Closed-walk bounds for the Γ-matrix Kitaev model on the bilayer square lattice, K = (1, 2)

Spins 3/2, each with five anticommuting Hermitian matrices Γ that square to 1, sit on the infinite bilayer square lattice. Its 2D cell has two sites (A1, A2), and A1(1,0) is A1 shifted by (1,0) cells. Each cell's five bonds form two symmetry classes:
class 1, K₁ = 1: A1–A1(1,0), A1–A1(0,1), A2–A2(1,0), A2–A2(0,1) (in a layer, making separate nets)
class 2, K₂ = 2: A1–A2 (rungs, making dimers)
A site uses a different Γ for each of its bonds in H = Σ K ΓᵢΓⱼ. Bound the ground-state energy per site, e, without assuming a flux sector.

Bounds are rounded outwards (lower ones down, upper ones up), and any percentage after “over” down. Gaps come from the printed bounds.

Kitaev's mapping turns H into free Majorana fermions with conserved bond signs uᵢⱼ = −uⱼᵢ = ±1. For the best signs, e = −⟨|ε|⟩/2, averaged over the eigenvalues ε of Mᵢⱼ = iKuᵢⱼ. Row sums show |ε| ≤ 6. The moments μₙ = ⟨εⁿ⟩ count closed walks, and odd loops cancel against their reverses. Let w₁, w₂, w₃, w₄, w₅, w₆, w₇ be the mean product of iu around these loops, from −1 (π flux) to 1:
w₁: A1–A2–A2(1,0)–A1(1,0), two squares a cell
w₂: A1–A1(1,0)–A1(1,1)–A1(0,1), two squares a cell
w₃: A1–A2–A2(1,0)–A1(1,0)–A1(1,1)–A1(0,1), eight hexagons a cell
w₄: A1–A1(1,0)–A2(1,0)–A2–A2(0,1)–A1(0,1), four hexagons a cell
w₅: A1–A2–A2(0,1)–A2(1,1)–A1(1,1)–A1(1,0), four hexagons a cell
w₆: A1–A2–A2(1,0)–A2(2,0)–A1(2,0)–A1(1,0), two hexagons a cell
w₇: A1–A1(1,0)–A1(1,1)–A1(1,2)–A1(0,2)–A1(0,1), four hexagons a cell
With ΣK² = 8 at A1,
  μ₂ = 8
  μ₄ = 108 + 32w₁ + 8w₂
  μ₆ = 1736 + 1056w₁ + 336w₂ + 192w₃ + 96w₄ + 96w₅ + 48w₆ + 24w₇
  μ₈ = 30644 + 27968w₁ + 10208w₂ + 9472w₃ + 5120w₄ + 4608w₅ + 2560w₆ + 1376w₇ + 5488v
where −1 ≤ v ≤ 1 averages the 162 further loops a cell that 8 steps can trace.

Cauchy–Schwarz gives e ≥ −√μ₂/2 ≥ −1.4143. An even polynomial that touches t = |ε| from above at 3 and 6 uses more:
  32076 + 6075t² − 108t⁴ + t⁶ − 26244t = (t − 3)²(t − 6)²(99 + 18t + t²) ≥ 0.
Averaging gives 26244⟨|ε|⟩ ≤ 70748 − 2400w₁ − 528w₂ + 192w₃ + 96w₄ + 96w₅ + 48w₆ + 24w₇, which is at most 74132, at w₁ = −1, w₂ = −1, w₃ = 1, w₄ = 1, w₅ = 1, w₆ = 1 and w₇ = 1. So e ≥ −18533/13122 > −1.4124.

For a trial sector, take u = 1 along each bond as listed, but −1 on A1–A2, A1(0,1)–A1(0,2) and A2(0,1)–A2(0,2), repeated by (1,1) and (1,−1). Then w₁ = −1, w₂ = −1, w₃ = 1, w₄ = 1, w₅ = −1, w₆ = 1 and w₇ = 1, and this sector has μ₄ = 68 and μ₆ = 608. Hölder's inequality gives e ≤ −√(μ₂³/μ₄)/2 ≤ −1.3719, and polynomials under |ε| of degree 8 and 60 give −1.4007 and −1.4026. An uncertified band sum is −1.4026.

Any even polynomial above |ε| on [0, 6] bounds e from below once every loop is given its worst flux. A linear program picks one of each degree, and Sturm's theorem checks it. The last two columns describe the uncertified optimum, and like the gap they use the loop relations.
degree | loop types | e ≥ | with loop relations | relative gap to −1.4026 | touches at t | w₁, w₂, w₃, w₄
2 | 0 | −1.4143 | −1.4143 | 0.83% | 2.8 | –
4 | 2 | −1.4097 | −1.4097 | 0.51% | 2.8, 6.0 | −1, −1
6 | 7 | −1.4097 | −1.4030 | 0.029% | 2.4, 3.2 | −1, −1, 1, 1
8 | 26 | −1.4097 | −1.4029 | 0.021% | 2.4, 3.1, 6.0 | −1, −1, 1, 1
10 | 149 | −1.4097 | −1.4027 | 0.0071% | 2.3, 3.0, 3.7 | −1, −1, 1, 1
Loops of types 2 and 4 merge into one of type 5, whose sign is their product. That relation requires −w₂ + w₄ + w₅ ≤ 1. Without the relations, the optimum at degree 6 has w₂ = −1, w₄ = 1 and w₅ = 1, which makes the left side 3.

The best lower bound is the table's entry for degree 10 with loop relations, from a separate polynomial that isn't printed. So −1.4027 ≤ e ≤ −1.4026. At degree 10 with the loop relations, w₁ ≥ −0.99 would force e ≥ −1.4020, so over 99% of those squares have π flux; and w₂ ≥ −0.98 would force e ≥ −1.4024, so over 99% of those squares have π flux; and w₃ ≤ 0.98 would force e ≥ −1.4024, so over 99% of those hexagons have zero flux. Only w₁, w₂ and w₃ were tested in this way.